Free energy of the attractive lattice gas on the square lattice

The infinite square lattice has a site at each integer (x,y). Bonds join sites that differ by (1,0) or (0,1). Each site holds n = 0 or 1 particles. The Boltzmann weight has a factor (5/2)^(nᵢnⱼ) for each bond and (1/8)^nᵢ for each site. Bound κ = lim Z^(1/N), where Z sums these weights on a rectangle of N sites with free boundaries. The free energy per site is −kT ln κ.

Bounds are rounded outwards (lower ones down, upper ones up), and the gaps between them come from the printed numbers.

Let λₙ and μₙ be the growth factors of Z per row on an open strip and on a cylinder, with rows of n sites. Building Z column by column instead uses a matrix S that is symmetric, because the weights are mirror symmetric. It is also positive semidefinite, by Schur's product theorem, since the matrix of weights along a bond of a row is. Rayleigh's principle for S, with half of a strip as trial vector, gives κ^(n−m) ≥ λₙ/λₘ for any m < n, and tr Sⁿ gives κⁿ ≤ μₙ (Calkin–Wilf).

Each growth factor is the top eigenvalue of a transfer matrix T. Rows equivalent under spatial symmetry form one class. Entry (i, j) sums the weights of all rows of class j that can follow one of class i.

Strip of 1, on 0, 1: 16T = [16 2; 16 5], so λ₁ = (21 + √249)/32 ≈ 1.1494.
Strip of 2, on 00, 01, 11: 512T = [512 128 20; 512 224 50; 512 320 125] maps (21, 26, 33) to (14740, 18226, 23197), so 18226/26 ≤ 512λ₂ ≤ 23197/33. Numerically, λ₂ ≈ 1.3706.
Cylinder of 2, joined both ways round, on 00, 01, 11: 1024T = [1024 256 100; 1024 448 250; 1024 640 625] maps (14, 19, 28) to (22000, 29848, 43996), so 29848/19 ≤ 1024μ₂ ≤ 22000/14. Numerically, μ₂ ≈ 1.5345.
Strip of 3, on 000, 001, 010, 011, 101, 111: 16384T = [16384 4096 2048 1280 256 200; 16384 7168 2048 2240 640 500; 16384 4096 5120 3200 256 500; 16384 7168 5120 5600 640 1250; 16384 10240 2048 3200 1600 1250; 16384 10240 5120 8000 1600 3125] maps (21, 26, 27, 35, 33, 45) to (568104, 707748, 731748, 942042, 886650, 1221969), so 886650/33 ≤ 16384λ₃ ≤ 707748/26. Numerically, λ₃ ≈ 1.6526.
Cylinder of 3, on 000, 001, 011, 111: 32768T = [32768 12288 3840 1000; 32768 18432 7680 2500; 32768 24576 14400 6250; 32768 30720 24000 15625] maps (15, 20, 28, 41) to (885800, 1177700, 1642490, 2418545), so 1642490/28 ≤ 32768μ₃ ≤ 885800/15. Numerically, μ₃ ≈ 1.7984.

Each eigenvalue lies between a Rayleigh quotient and the largest ratio (Tv)ᵢ/vᵢ of a positive vector (Collatz–Wielandt), and what follows uses those enclosures unrounded, or the exact values. The table skips some odd n, takes the best m, and gives the least gap so far in ln κ over the estimated entropy, Δ ≈ 0.568 per site.
n | m | κ ≥ | κ ≤ | gap/Δ | time
2 | 1 | 1.1924 | 1.2388 | 6.7% | <0.01 s
3 | 2 | 1.2057 | 1.2161 | 1.5% | <0.01 s
4 | 3 | 1.2098 | 1.2126 | 0.41% | <0.01 s
5 | 4 | 1.21118 | 1.21195 | 0.11% | <0.01 s
6 | 5 | 1.21158 | 1.21181 | 0.033% | <0.01 s
8 | 7 | 1.211749 | 1.211770 | 0.0031% | <0.01 s
10 | 9 | 1.2117653 | 1.2117672 | 0.00028% | 0.02 s
12 | 11 | 1.21176688 | 1.21176706 | 2.6×10⁻⁵% | 0.04 s
14 | 13 | 1.211767023 | 1.211767040 | 2.5×10⁻⁶% | 0.2 s
15 | 14 | 1.2117670339 | 1.2117670389 | 7.3×10⁻⁷% | 0.3 s

The trial vector may also weight the states 0, 1 along each side of the strip: (3, 4) lifts √(λ₃/λ₁) from 1.19908 to 1.21158, and (3, 4) lifts √(λ₅/λ₃) from 1.210540 to 1.211754.

Altogether 0.1920796529 ≤ ln κ ≤ 0.1920796571. With all weights raised to the powers 1 ∓ 0.0002, μ₁₄ gives κ ≤ 1.2118582715 and κ ≤ 1.2116758341. As ln κ is convex in that power, chords to κ ≥ 1.2117670339 bound its slope, the mean log weight per site: −0.37646 ≤ ⟨ln w⟩ ≤ −0.37632. So the entropy has 0.56839 ≤ ln κ − ⟨ln w⟩ ≤ 0.56854.